Stability against breakup of d π⁺ e⁻ e⁻

Four point charges move in continuous three-dimensional space, with H = Σ pᵢ²/2mᵢ + Σᵢ<ⱼ qᵢqⱼ/rᵢⱼ and ħ = 1. Particles 1 to 4 are d, π⁺, e⁻, e⁻, with charges +1, +1, −1, −1 and masses 3670.5, 273.13, 1, 1 in electron masses, so that energies are in hartree. Only Coulomb forces act, and nothing decays. E is the bottom of the spectrum, at zero total momentum, with identical particles symmetric in space. Labels such as 13 name groups of particles. Is there a bound state, and by how much?

All bounds are rounded outwards (lower ones down, upper ones up), with T and the required −V rounded up. Percentages come from the printed numbers and, except the first trial function's, are rounded down.

By the HVZ theorem the continuum starts at the lowest breakup into two fragments. A trial energy proves binding only against lower bounds on those. A fragment with no attraction counts as 0, and a pair with attraction −g/r and ν = 1/mᵢ + 1/mⱼ has −g²/(2ν). Triples are bounded below by a verified local energy (Barta) or by their pairs. Upper bounds come from Gaussians or from their own breakups. Rounded outwards:
13 (d e⁻), 14: g = 1, ν = 1/3670.5 + 1, energy [−0.49987, −0.49986]
23 (π⁺ e⁻), 24: g = 1, ν = 1/273.13 + 1, energy [−0.49818, −0.49817]
123 (d π⁺ e⁻), 124: [−0.59308, −0.59131], at least 18% below its pair 13
134 (d e⁻ e⁻): [−0.53032, −0.52759], at least 5.5% below its pair 13
234 (π⁺ e⁻ e⁻): [−0.52821, −0.52570], at least 5.5% below its pair 23

The breakups, up to symmetry, are:
fragments | their charges | energy
13 + 24 | 0, 0 | [−0.99805, −0.99803]
123 + 4 | +1, −1 | [−0.59308, −0.59131]
134 + 2 | −1, +1 | [−0.53032, −0.52759]
234 + 1 | −1, +1 | [−0.52821, −0.52570]
12 + 34 | +2, −2 | 0
The lowest is 13 + 24.

A first trial function is exp(−Σ aᵢⱼrᵢⱼ²), with a₁₃ = a₁₄ = 0.12, a₂₃ = a₂₄ = 0.12 and the rest zero. Its kinetic energy is (3/2)Σaν ≈ (3/2)(2 × 0.12 × 1.000 + 2 × 0.12 × 1.004) ≈ 0.721. Each ⟨1/r⟩ is √(8/(πΩ)), where Ω is the pair's resistance in a network of conductances aᵢⱼ: Ω₁₂ = 8.333, Ω₁₃ = Ω₁₄ = 6.250, Ω₂₃ = Ω₂₄ = 6.250, Ω₃₄ = 8.333. The potential energy is 0.5528 − 2 × 0.6383 − 2 × 0.6383 + 0.5528 ≈ −1.448. The total, about −0.727, is 27% short of −0.99805.

Sums of such Gaussians, symmetrized and with every aᵢⱼ locally optimized as a random search adds terms, under a growing cap on their widths, give in ball arithmetic the upper bounds U. Margins are relative, and rounded down.
Gaussians | U | margin below −0.99805 | seconds
1 | −0.872 | −12.7% | 0.06
3 | −1.008 | 0.996% | 0.2
8 | −1.112 | 11.4% | 1.1
20 | −1.14147 | 14.3% | 2.8
60 | −1.15158 | 15.3% | 6.1
200 | −1.15371 | 15.5% | 21

U first passes −0.99805 with three Gaussians. The system is bound, by at least 0.155. A separate comparison with the clamped-nuclei curve of H₂ gives E ≥ −1.1561, so the binding energy is at most 0.159.

In the last trial state (⟨1/r⟩ is rounded so as to raise the energy, and ⟨r⟩ is uncertified):
pairs | qᵢqⱼ | ⟨1/r⟩ | ⟨r⟩ | ⟨r⟩ of the pair alone
12 | +1 | 0.68640 | 1.50 | –
13, 14 | −1 | 0.89240 | 1.60 | 1.50
23, 24 | −1 | 0.89000 | 1.60 | 1.51
34 | +1 | 0.57173 | 2.23 | –
Its potential energy is thus V ≤ −2.3066, and its kinetic energy is found to be T ≤ 2.7247/m₁ + 2.7061/m₂ + 0.57117/m₃ + 0.57117/m₄. For other masses the same state, best dilated, gives E ≤ −V²/(4T). That proves binding if it's below each breakup whose fragments don't have opposite charges, since a 1/r tail binds any that do. For example:
change | T | E ≤ | those breakups ≥ | verdict
m₃ × 0.5 | 1.7242 | −0.7714 | −0.7495 (14 + 23) | bound
m₃ × 0.9 | 1.2165 | −1.0933 | −0.9484 (14 + 23) | bound
m₃ × 1.1 | 1.1011 | −1.2079 | −1.0481 (13 + 24) | bound
m₃ × 2 | 0.86741 | −1.5334 | −1.4977 (13 + 24) | bound
At the original masses it's enough that −V ≥ 2.1455 > √(4 × 1.1530 × 0.99805). The repulsions add up to at most 1.259 and can only raise thresholds, so they could all be 12% stronger.